A two-dimensional donor in a magnetic field and a parabolic dot, with a flux line: moment bounds

In effective atomic units H = ½(p + A)² + 2r² − 1/r in the continuum plane, with A_φ = 1.5r + 0.5/r and no spin. Enclose E, the lowest level that goes as e^(imφ) with m = 0 and vanishes at the origin.

Bounds are rounded outwards (lower ones down, upper ones up). Gaps and percentages come from the printed numbers.

The radial potential is 0.125/r² − 1/r + 0.75 + 3.125r². Without the charge, the lowest radial function is g = r^(1/2) exp(−1.25r²), at 4.5. Write E = 4.5 − b. Then b > 0, and dropping the r² term gives b ≤ 4.25.

The true radial function ψ is positive, so μⱼ = ∫rʲgψ dr are moments of a positive measure. Testing the equation against rʲg gives (b + 2.5j)μⱼ₊₁ = μⱼ + ½j(j + 1)μⱼ₋₁. From μ₀ = 1,
  μ₁ = 1/b
  μ₂ = (μ₁ + μ₀)/(b + 2.5) = (2 + 2b)/[b(5 + 2b)]
  μ₃ = (μ₂ + 3μ₁)/(b + 5) = (17 + 8b)/[b(5 + 2b)(5 + b)]
  μ₄ = (μ₃ + 6μ₂)/(b + 7.5) = (154 + 160b + 24b²)/[b(5 + 2b)(5 + b)(15 + 2b)]
  μ₅ = (μ₄ + 10μ₃)/(b + 10) = (2704 + 1700b + 184b²)/[b(5 + 2b)(5 + b)(15 + 2b)(10 + b)]
  μ₆ = (μ₅ + 15μ₄)/(b + 12.5) = (51608 + 56020b + 12368b² + 720b³)/[b(5 + 2b)(5 + b)(15 + 2b)(10 + b)(25 + 2b)]

So every Hankel determinant of the moments is positive. Each is cleared of positive factors here, and solved within the interval left so far.
  μ₀μ₂ − μ₁²: −5 + 2b² > 0, so b ≥ 1.5811.
  μ₁μ₃ − μ₂²: 65 + 30b − 12b² − 4b³ > 0, so b ≤ 2.5236.
  3×3, from μ₀ to μ₄: 3250 − 7625b − 11300b² − 1200b³ + 2560b⁴ + 904b⁵ + 80b⁶ > 0, so b ≥ 1.9095.
  3×3, from μ₁ to μ₅: 4052750 + 5749375b + 2103100b² − 629500b³ − 687040b⁴ − 198512b⁵ − 24384b⁶ − 1088b⁷ > 0, so b ≤ 1.9968.
  4×4, from μ₀ to μ₆: 58840562500 + 119429062500b + 56720340625b² − 40492275000b³ − 50597425000b⁴ − 14761158000b⁵ + 3496886000b⁶ + 3704336000b⁷ + 1178343200b⁸ + 201504000b⁹ + 19759872b¹⁰ + 1044480b¹¹ + 23040b¹² > 0, so b ≥ 1.9564.

To illustrate, take b a little off the final result. At b = 1.94, μ₁ to μ₆ are 0.515464, 0.341321, 0.272005, 0.245755, 0.248392 and 0.272488, and the matrix from μ₀ has pivots 1.00, 0.0756, 0.00721 and −0.013. At b = 1.98, μ₁ to μ₇ are 0.505051, 0.335949, 0.265201, 0.240601, 0.241453, 0.265916 and 0.314277, and the matrix from μ₁ has pivots 0.505, 0.0417, 0.00345 and −0.019. So both are excluded.

Exact root isolation continues this, with abs(b) taken at the last upper bound:
last moment | degree in b | b ≥ | b ≤ | gap/abs(b) | seconds
μ₂ | 2 | 1.5 | 4.3 | 1.4 | <0.001
μ₃ | 3 | 1.58 | 2.53 | 0.48 | 0.001
μ₄ | 6 | 1.90 | 2.53 | 0.32 | 0.003
μ₅ | 7 | 1.909 | 1.997 | 0.045 | 0.003
μ₆ | 12 | 1.956 | 1.997 | 0.021 | 0.005
μ₇ | 14 | 1.9564 | 1.9646 | 0.0042 | 0.007
μ₈ | 20 | 1.9613 | 1.9646 | 0.0017 | 0.01
μ₉ | 22 | 1.96133 | 1.96206 | 3.7e-4 | 0.02
μ₁₀ | 30 | 1.96179 | 1.96206 | 1.4e-4 | 0.04
μ₁₁ | 33 | 1.961793 | 1.961854 | 3.1e-5 | 0.03
μ₁₂ | 42 | 1.961832 | 1.961854 | 1.1e-5 | 0.1
μ₁₃ | 45 | 1.9618329 | 1.9618379 | 2.5e-6 | 0.1
μ₁₄ | 56 | 1.9618362 | 1.9618379 | 8.7e-7 | 0.2
So 2.5381621 ≤ E ≤ 2.5381638. First-order theory gives b ≈ √2.5·Γ(1)/Γ(3/2) ≈ 1.784, which understates the binding by 9.1%.